Using the spin of an open shell in a 2-RDM bound: 7 electrons in 6 orbitals of the radical N=[As]

The radical AsHN (SMILES N=[As]). It lies in the xy plane. Bond lengths in Å: N–As 1.65. We keep 7 electrons in 6 localized ROHF/def2-SVP orbitals of the doublet, and freeze the other 34. Filled in the mean field: 1 = σ(N–As), 2 = sp(N), 3 = πz(N–As). Half filled: 4 = π*(N–As). Empty: 5 = πz*(N–As), 6 = σ*(N–As).

H = Σ h_pq E_pq + ½ Σ (pq|rs)(E_pq E_rs − δ_qr E_ps), where E_pq = a_p†a_q + b_p†b_q, and a and b annihilate up and down electrons. Our bounds are for this finite model, defined by these rounded integrals, with h_pq = h_qp, (pq|rs) = (qp|rs) = (rs|pq) and all others zero. Repulsion integrals under 10 were replaced by their mean field. All energies are in millihartree.
h11 = −3844, h22 = −3332, h33 = −2974, h44 = −2151, h55 = −2508, h66 = −2449, h12 = −257, h14 = 94, h16 = −499, h24 = −282, h26 = −76, h35 = −556, h46 = 15
(11|11) = 723, (11|22) = 505, (11|33) = 499, (11|44) = 342, (11|55) = 430, (11|66) = 526, (22|22) = 654, (22|33) = 455, (22|44) = 307, (22|55) = 397, (22|66) = 413, (33|33) = 450, (33|44) = 306, (33|55) = 400, (33|66) = 406, (44|44) = 366, (44|55) = 323, (44|66) = 340, (55|55) = 395, (55|66) = 385, (66|66) = 448
(12|12) = 38, (13|13) = 60, (15|15) = 19, (16|16) = 118, (23|23) = 36, (24|24) = 58, (25|25) = 28, (26|26) = 22, (35|35) = 126, (36|36) = 24, (45|45) = 16, (46|46) = 21, (56|56) = 26
(11|12) = 18, (11|14) = −26, (11|16) = 131, (11|24) = 43, (11|26) = 29, (11|35) = 109, (11|46) = −13, (22|12) = 46, (22|14) = −14, (22|16) = 121, (22|24) = 125, (22|35) = 154, (33|12) = 20, (33|14) = −14, (33|16) = 77, (33|24) = 47, (33|26) = 12, (33|35) = 97, (44|16) = −14, (44|24) = −23, (44|26) = 10, (44|35) = −19, (55|12) = 13, (55|16) = 46, (55|24) = 25, (55|26) = 12, (55|35) = 48, (66|12) = 16, (66|14) = −13, (66|16) = 67, (66|24) = 19, (66|26) = 21, (66|35) = 50
(12|16) = 16, (12|24) = 12, (12|26) = 12, (12|35) = 14, (12|46) = 17, (13|15) = 20, (13|23) = 22, (13|25) = 21, (13|56) = 33, (14|16) = −14, (14|35) = −11, (15|23) = 13, (15|25) = 11, (15|36) = 18, (16|24) = 52, (16|35) = 92, (23|25) = 28, (23|45) = 12, (23|56) = 11, (24|35) = 64, (25|34) = 10, (25|56) = 11

How cheaply can we narrow the window on the energy E of the lowest doublet, and how much comes from its spin alone? The variational 2-RDM (two-electron reduced density matrix) lower bound, or bootstrap, is a semidefinite program. Its unknowns are the one- and two-body moments (expectation values), and it minimizes ⟨H⟩ under conditions that the true state meets. The moments that it finds, the minimizer, need not be those of any state. They can be taken real, and averaged over spin rotations and the changes of orbitals' signs that leave H unchanged. For an open shell, averaging over rotations makes the program smaller but the bound weaker. We start with the sum rules ⟨N⟩ = 7, ⟨E_pq N⟩ = 7⟨E_pq⟩ and ⟨S²⟩ = ¾, and with ⟨O†O⟩ ≥ 0 for every O that removes two electrons (the P condition), adds two (Q) or moves one (G). Our plan from the start is to take the state with Sz = S in place of the average over rotations. In the first step we compare that with some cheap conditions, and then we set a target for the gap. At each later step we try further conditions, going on to larger ones, up to a limit, if none gains much. We shortlist them by their results, and from that list keep the cheapest that meets the target, or else the cheapest that gains at least three quarters as much as the best.

For orbital 1, say, α1 = a1†a1, β1 = b1†b1, α1′ = 1 − α1, n1 = E11, m1 = 2 − n1, S1 is its spin, and z1, s1 and d1 project on zero, single and double occupation. A configuration lists the number of electrons in each orbital. The upper bound comes from a trial state, here the lowest doublet eigenvector, at −13268.03. Its main configurations, with their weights rounded down, are 222100 92.3%, 220120 3.7%, 211210 1.2%, 121111 0.89%, 212200 0.61%, 022102 0.29%. Numbers are computed in floating point unless they are called proved. Proved bounds are rounded outwards. Unproved energies and gains can be off by 1 in their last digit, as we round them so that they add up. Working uses the printed numbers, an expectation value given without working uses the unrounded moments, and a 0 may be a small number rounded.

Step 1. P, Q and G give −13273.37, which leaves a gap of 5.34. We show a few of the moments, rounded, in units of 10⁻⁴. We mostly pick ones that differ a lot from the trial state's, or that a test below depends on.
moment | meaning | trial state | minimizer
d6 | σ*(N–As) doubly occupied | 42 | 74
n5 | electrons in πz*(N–As) | 1034 | 1404
z3 | πz(N–As) empty | 393 | 436
m3n5 | holes in πz(N–As) times electrons in πz*(N–As) | 1796 | 2119
S4·S5 | spin correlation of π*(N–As) and πz*(N–As) | −1 | 143
S5·S6 | spin correlation of πz*(N–As) and σ*(N–As) | −39 | −85
E52E43 | electrons from sp(N) to πz*(N–As) and from πz(N–As) to π*(N–As) | 393 | 93
Against the trial state, the minimizer changes the terms of H that move no electrons by +10.4. Among the others, it saves most on moving two electrons from sp(N) and πz(N–As) to π*(N–As) and πz*(N–As) (−3.1), then a pair from σ(N–As) to σ*(N–As) (−2.4), then an electron from sp(N) to π*(N–As) (−2.2).

In this step we search separately for inequalities that involve the total spin, and reserve up to two numbered tests for them, even if other kinds of test promise more. To find the other numbered tests, we scan thousands of simple inequalities and equations at the minimizer, and pick a few that it breaks, favouring short ones with a large estimated gain.

(1) Let T = S1 + S6, the spin of σ(N–As) and σ*(N–As), and R = S − T. They must couple to spin ½, so T·S = ½(S² + T² − R²) is 0 if T² = 0, and otherwise has these ranges: T² = ¾, −¼ to ¾; T² = 2, −½ to 1. So T² + 3 T·S ≥ 0.
⟨T²⟩ = ⟨¾ s1 + ¾ s6 + 2 S1·S6⟩ = ¾(145) + ¾(101) + 2(−65) = 54.5
⟨T·R⟩ = ⟨S1·S2 + S1·S3 + S1·S4 + S1·S5 + S2·S6 + S3·S6 + S4·S6 + S5·S6⟩ = −9 + (−73) + (−42) + 24 + 7 + 37 + (−10) + (−85) = −151
With T·S = T² + T·R, ⟨T² + 3 T·S⟩ = ⟨4 T² + 3 T·R⟩ = 4(54.5) + 3(−151) = −235, which is impossible. The trial state gives 104. Mixing in 235/339 ≈ 69% of the trial state would repair it, so alone it can close at most that much of the gap.

(2) X = n5 − m3, the electrons in πz(N–As) and πz*(N–As) less 2, takes integer values, so X² ≥ X.
⟨X⟩ = ⟨n5 − m3⟩ = 1404 − 1140 = 264
⟨X²⟩ = ⟨m3 + n5 + 2 z3 + 2 d5 − 2 m3n5⟩ = 1140 + 1404 + 2(436) + 2(470) − 2(2119) = 118
⟨½X(X − 1)⟩ = ½(118) − ½(264) = −73, which is impossible. The trial state gives 19.8. So alone it can close at most 73/92.8 ≈ 79% of the gap.

(3) The spin of σ*(N–As) can't pair fully with σ(N–As) and πz*(N–As) at once. They have spin j ≤ 1, and its product with a spin ½ is at least −(j + 1)/2. So S6·(S1 + S5) ≥ −s6.
⟨s6 + S1·S6 + S5·S6⟩ = 101 + (−65) + (−85) = −49, which is impossible. The trial state gives 10.7.

Erdahl's T1 condition is ⟨O†O + OO†⟩ ≥ 0 for any sum O of products of three annihilators. The three-body terms cancel. T2 is like T1, but for products of a creator followed by two annihilators. Braces limit O to some orbitals. Three sets in braces give the orbitals for each of O's three factors. We can ask that a few orbitals have a positive reduced density matrix, with only the electron numbers and spins that the other orbitals can complete. Its higher moments are new unknowns, shared with any other condition on those orbitals.
A condition's cost is its number of Lagrange multipliers: one for an equation or inequality, and r(r + 1)/2 for each spin block with r rows, which makes 2034 for P, Q and G. Its least eigenvalue is that of its matrix at the current minimizer, in the moments' units, with a row for each distinct product of operators. Its gain is the rise in the bound when we add it and solve again. A density matrix has a row for each allowed state. Higher moments are chosen to make the least eigenvalue as large as possible, even where kept conditions share them.
Instead of averaging over rotations, we can take the member |ψ⟩ of the multiplet with Sz = S. Its up and down moments are then separate unknowns, the sum rules say that N↑ − 4, N↓ − 3 and S₊ = Σ a_p†b_p annihilate it, and each block has one change in Sz instead of one spin.
To search for good orbitals for a type of condition, we estimate the gains of many choices, solve with up to three of the most promising, and list the best. Other candidates may just take the orbitals of a numbered test. In all we solve with 14 conditions, and list 9.
condition | cost | least eigenvalue | gain
(1) alone | 1 | – | 0.15
(2) alone | 1 | – | 0.14
(3) for every choice of orbitals | 60 | – | 0.27
density matrix of {1,5,6} | 104 | −1.9 | 0.29
T1 on {2,3,4,5} | 220 | −131 | 0.78
T2 on {2,3,4,5}†{6}{1,2,4} | 378 | −37 | 0.42
density matrices of {1,2,6}, {1,5,6}, {2,3,5} and {3,4,5} | 416 | −11 | 1.06
density matrix of {2,3,4,5} | 846 | −5.0 | 1.31
P, Q and G for Sz = S | 5772 | – | 2.34
Taking Sz = S gains most in this table, but we put a low cap on the others' cost. Adding all of T1 instead would gain 2.12 at a cost of 2695. As planned, we take Sz = S from now on, and the gap falls to 3.00. We set a target of 0.7.

Step 2.
moment | meaning | trial state | minimizer
d6 | σ*(N–As) doubly occupied | 42 | 60
n5 | electrons in πz*(N–As) | 1034 | 1154
α4 − β4 | spin density of π*(N–As) | 9755 | 9693
α5 − β5 | spin density of πz*(N–As) | 47 | 93
S3·S6 | spin correlation of πz(N–As) and σ*(N–As) | 22 | 35

(4) The spin of πz(N–As) can couple to σ*(N–As) only while that holds one electron, and S3·S6 is −¾ in a singlet and ¼ in a triplet. So S3·S6 ≤ ¼ s6.
⟨¼ s6 − S3·S6⟩ = ¼(104) − 35 = −9, which is impossible. The trial state gives 7.7.

(5) W = 2 S1·S6 + S5·S6 vanishes unless σ*(N–As) has an unpaired electron. If only orbital 1 has one too, W ≥ −3/2, and if only 5 has, W ≥ −¾. If both have, W is ¾ in the quartet and −¾ ± ½√3 in the doublets. So, rounding down, W ≥ −(13/8) s6.
⟨(13/8) s6 + 2 S1·S6 + S5·S6⟩ = (13/8)(104) + 2(−70) + (−59) = −30, which is impossible. The trial state gives 15.9. So alone it can close at most 30/45.9 ≈ 65% of the gap.

Spin-resolved P, Q and G count only the part of O|ψ⟩ whose spin equals its Sz = M ≥ 0. With O′ = [S₊, O] and O″ = [S₊, O′], its squared norm is ⟨O†O⟩ − ⟨O′†O′⟩/(2M + 2) + ⟨O″†O″⟩/(2(2M + 2)(2M + 3)). The quadrupole sum rules say that all two-body operators of spin 2 have zero expectation in a doublet.
We solve with 19 conditions, and list 12. From a long list like this one we also drop some at random, but never the best of all.
condition | cost | least eigenvalue | gain
(5) alone | 1 | – | 0.10
density matrix of {3,6} | 26 | – | 0.05
T2 on {3,6} | 116 | −1.0 | 0.00
quadrupole sum rules | 120 | – | 0.20
spin-resolved Q | 786 | −4.9 | 0.01
spin-resolved P | 786 | −8.0 | 0.01
density matrices of {1,2,6}, {1,3,6}, {1,5,6} and {3,4,6} | 872 | – | 0.44
T2 on {3,5,6}†{6}{1,2,3,6} | 1020 | −16 | 0.19
T1 on {6}{1,2,3,4}{1,2,5,6} | 1212 | −23 | 0.28
T1 on {1,2,3,5,6} | 2660 | −25 | 0.57
T2 on {1,3,5,6}†{6}{1,2,3,5,6} | 3028 | −22 | 0.28
spin-resolved G | 3294 | −20 | 0.15
We keep the density matrices of {1,2,6}, {1,3,6}, {1,5,6} and {3,4,6}, and the gap falls to 2.56.

Step 3.
moment | meaning | trial state | minimizer
m3 | holes in πz(N–As) | 1025 | 1101
n5 | electrons in πz*(N–As) | 1034 | 1123
α4 − β4 | spin density of π*(N–As) | 9755 | 9703
α5 − β5 | spin density of πz*(N–As) | 47 | 74
E53² | a pair from πz(N–As) to πz*(N–As) | −3718 | −3874

(6) In a doublet, the spins of sp(N) and π*(N–As) are correlated equally along every axis, since 3 S2z S4z − S2·S4 has spin 2, which can't couple ½ to ½.
⟨3 S2z S4z − S2·S4⟩ = ⟨−½ α2′α4 + ½ β2′α4 + ½ α2′β4 + a2†b4†b2a4 − ½ β2′β4⟩ = −½(25) + ½(249) + ½(12) + 2 − ½(249) = −4.5, which is impossible.

T2′ extends T2 by letting each of its two squares add its own single annihilators, on any of the same orbitals, to O.
We solve with 19 conditions, and list 12.
condition | cost | least eigenvalue | gain
quadrupole sum rules | 120 | – | 0.11
T1 on {1,6}{2,4}{3,5} | 672 | −13 | 0.11
T2 on {1,6}†{1,6}{3,5} | 672 | −9.8 | 0.05
spin-resolved Q | 786 | −3.3 | 0.01
spin-resolved P | 786 | −4.2 | 0.00
density matrices of {1,2,4}, {2,3,4}, {2,4,5} and {2,4,6} | 872 | – | 0.09
T1 on {1,2,3,5,6} | 2660 | −14 | 0.36
spin-resolved G | 3294 | −13 | 0.11
T2′ on {1,2,3,4,5,6}†{3,4,5}{3,4,5} | 7482 | −20 | 0.07
all of T1 | 8610 | −32 | 0.97
T2′ on {1,3,5,6} | 9912 | −15 | 0.22
T2 on {1,2,3,4,5,6}†{1,3,5,6}{1,3,5,6} | 18888 | −25 | 0.46
We keep all of T1, and the gap falls to 1.59.

Step 4.
moment | meaning | trial state | minimizer
n5 | electrons in πz*(N–As) | 1034 | 1086
s4 | π*(N–As) singly occupied | 9755 | 9715
α2 − β2 | spin density of sp(N) | 209 | 234
α4 − β4 | spin density of π*(N–As) | 9755 | 9710
E42E53 | electrons from sp(N) to π*(N–As) and from πz(N–As) to πz*(N–As) | −1502 | −1625
Against the trial state, the minimizer changes the terms of H that move no electrons by +3.89. Among the others, it saves most on moving two electrons from sp(N) and πz(N–As) to π*(N–As) and πz*(N–As) (−1.50), then two electrons from σ(N–As) and πz(N–As) to πz*(N–As) and σ*(N–As) (−1.45), then a pair from πz(N–As) to πz*(N–As) (−1.03).

We solve with 9 conditions, and list 8.
condition | cost | least eigenvalue | gain
quadrupole sum rules | 120 | – | 0.04
spin-resolved Q | 786 | −0.99 | 0.01
spin-resolved P | 786 | 0.69 | 0.00
density matrices of {1,2,3}, {1,2,4}, {1,2,5} and {1,3,4} | 872 | – | 0.01
T2 on {1,2,3} | 1422 | 13 | 0.00
spin-resolved G | 3294 | −1.6 | 0.04
T2 on {1,2,3,4,5,6}†{1,3,5,6}{1,3,5,6} | 18888 | −2.4 | 0.04
T2′ on {1,2,3,5,6}†{1,2,3,4}{2,4,5,6} | 51596 | −15 | 0.44
The last addition has cut the gain of T2 on {1,2,3,4,5,6}†{1,3,5,6}{1,3,5,6} from 0.46 to 0.04. We keep T2′ on {1,2,3,5,6}†{1,2,3,4}{2,4,5,6}, and the gap falls to 1.15.

We stop here, as the conditions have grown too costly.

The bound falls short of the target. All three spin-resolved conditions and the quadrupole sum rules, in place of our additions, would leave 2.65. Leaving out each addition in turn would lose 0.00, 0.09 and 0.44. For comparison, P, Q and G for Sz = S would leave 1.64 with all of T1 at a cost of 8610, or 0.13 with all of T2′ at a cost of 109632.

For the conditions that we kept, the Lagrange multipliers write H as a constant plus terms with nonnegative expectation values (a sum-of-squares certificate, too long to print). Rounding them and the trial state, checking in exact arithmetic and rounding the result outwards proves −13269.18 ≤ E ≤ −13268.02.
Evaluating the certificate in the trial state shows where the remaining gap is, rounded so as to add up: 0.02 in P, 0.09 in Q, 0.54 in G, 0.01 in the density matrices of {1,2,6}, {1,3,6}, {1,5,6} and {3,4,6}, 0.11 in all of T1 and 0.38 in T2′ on {1,2,3,5,6}†{1,2,3,4}{2,4,5,6}.